The ground-state spin of Cu₄Fe₄ as a triangulated polyhedron with 8 vertices

Sites 1, 2, 4, 6 are Cu²⁺ (s = 1/2); sites 3, 5, 7, 8 are Fe³⁺ (s = 5/2). H = Σ J Sᵢ·Sⱼ over 18 bonds (model values, cm⁻¹):
J = 60 on 1–2, 4–6
J = 20 on 1–3, 1–5, 1–7, 2–3, 2–7, 2–8, 3–4, 3–5, 3–8, 4–5, 4–8, 5–6, 5–7, 6–7, 6–8, 7–8
Without diagonalizing, which total spin from 0 to 12 has the least energy E(S)? M is the total Sᶻ.

Bounds are rounded outwards (lower ones down, upper ones up). Differences and the percentage come from the printed bounds.

Lieb–Mattis fails on the loop 1–2–3–1, with its 3 antiferromagnetic bonds. A best collinear state turns 3, 4, 6, 7 down and frustrates 1–2, 1–5, 2–8, 3–4, 4–6, 6–7, for an energy −830 + 2×130 = −570 and |M| = 0.

S(A) sums the spins on the sites A, and a ⊗ b → c gives the sizes of two spins and of their sum. In a coupled state Sᵢ acts as gᵢS(A) (projection theorem), with g = 1 at first. Joining A to B adds the energy K times the product S(A)·S(B), where K = Σ J gᵢgⱼ over the bonds between them:
  Align S(3,7) to 5: g = 1/2.
  Align S(5,8) to 5: g = 1/2.
  S₁ with S₂, 1/2 ⊗ 1/2 → 0: product (0 − 0.75 − 0.75)/2 = −0.75, K = 60, energy −45.
  S(3,7) with S(5,8), 5 ⊗ 5 → 0: product (0 − 30 − 30)/2 = −30, K = 4×20×(1/2)×(1/2) = 20, energy −600.
  S₄ with S₆, 1/2 ⊗ 1/2 → 0: product (0 − 0.75 − 0.75)/2 = −0.75, K = 60, energy −45.
So min E ≤ −2×45 − 600 = −690, with S = 0. A matrix-product state certifies E(0) ≤ −699.5. Any sector with a lower bound above that is out.

Split H − 100M into solvable pieces and their symmetry images, whose minima add up to a lower bound. M′ is a piece's own M:
  50 S₁·S₂ − 50M′ is least at 1/2 ⊗ 1/2 → 0: 50×(−0.75) − 50×0 = −37.5; likewise S₄·S₆
  2.5 S(1,2,3)² is least at spin 3/2: 2.5×3.75 = 9.375; likewise S(1,2,7)², S(4,5,6)² and S(4,6,8)²
  5 S(1,3,5)² − 25M′ is least at spin 3/2: 5×3.75 − 25×(3/2) = −18.75 [8 images]
  5 S(1,2)·S(3,7) is least at 1 ⊗ 5 → 4: 5×(−6) = −30; likewise S(4,6)·S(5,8)
Bonds in several pieces get their full J: 50 + 2×5 = 60 on 1–2; 10 + 2×5 = 20 on 1–3; 2×10 = 20 on 1–5, 3–5 (and bonds equivalent by symmetry). The pieces' fields total 50 + 2×25 = 100 on 1, 2, 4, 6; 4×25 = 100 on 3, 5, 7, 8. Subtract the squares' s(s+1) terms, 832.5. The sum is −2×37.5 + 4×9.375 − 8×18.75 − 2×30 − 832.5 = −1080, so at M = S, E(S) ≥ −1080 + 100S. That reaches −699.5 at S ≈ 3.81, and excludes S ≥ 4.

A moment bound minimizes ⟨H⟩ requiring only ⟨O†O⟩ ≥ 0 for spin polynomials O of a given degree (at degree 3, scalars and vectors on connected sites), and that S² acts as S(S+1) in the moments used. Optimality adds two facts about a sector's lowest state: ⟨[H, Sᵢ·Sⱼ×Sₖ]⟩ = 0, and ⟨[O, [H, O]]⟩ ≥ 0 for O = Σ c Sᵢ·Sⱼ. Certified bounds on E(S) (costs are for S = 0), with a dash where one wasn't run:
S | multiplets | degree 1 (7 moments, <0.1 s) ≥ | degree 2 (60, <0.1 s) ≥ | + optimality (60, 0.2 s) ≥ | + degree 3 (303, 2 s) ≥ | trial ≤
0 | 78 | −858.07 | −702.18 | −701.25 | −699.51 | −699.50
1 | 216 | −838.74 | −687.18 | −685.54 | −683.98 | −683.97
2 | 312 | −800.08 | −648.25 | – | – | –
3 | 360 | −742.09 | −589.06 | – | – | –
The spins not listed are already excluded.

Degree 1 removes none; degree 2 removes S = 1, 2 and 3. E(0) is enclosed to 0.01 cm⁻¹ (0.0014% of 699.5). So the ground state has S = 0, as the collinear state suggests. The lowest level of another spin lies between −683.98 + 699.5 = 15.52 and −683.97 + 699.51 = 15.54 cm⁻¹ higher.

Uncertified, symmetrized ⟨Sᵢ·Sⱼ⟩ at S = 0 in the last relaxation (trial state in brackets), for one bond of each symmetry class: −0.71 (−0.71) on 1–2, −0.06 (−0.06) on 1–3, −0.18 (−0.18) on 1–5, −7.37 (−7.37) on 3–5.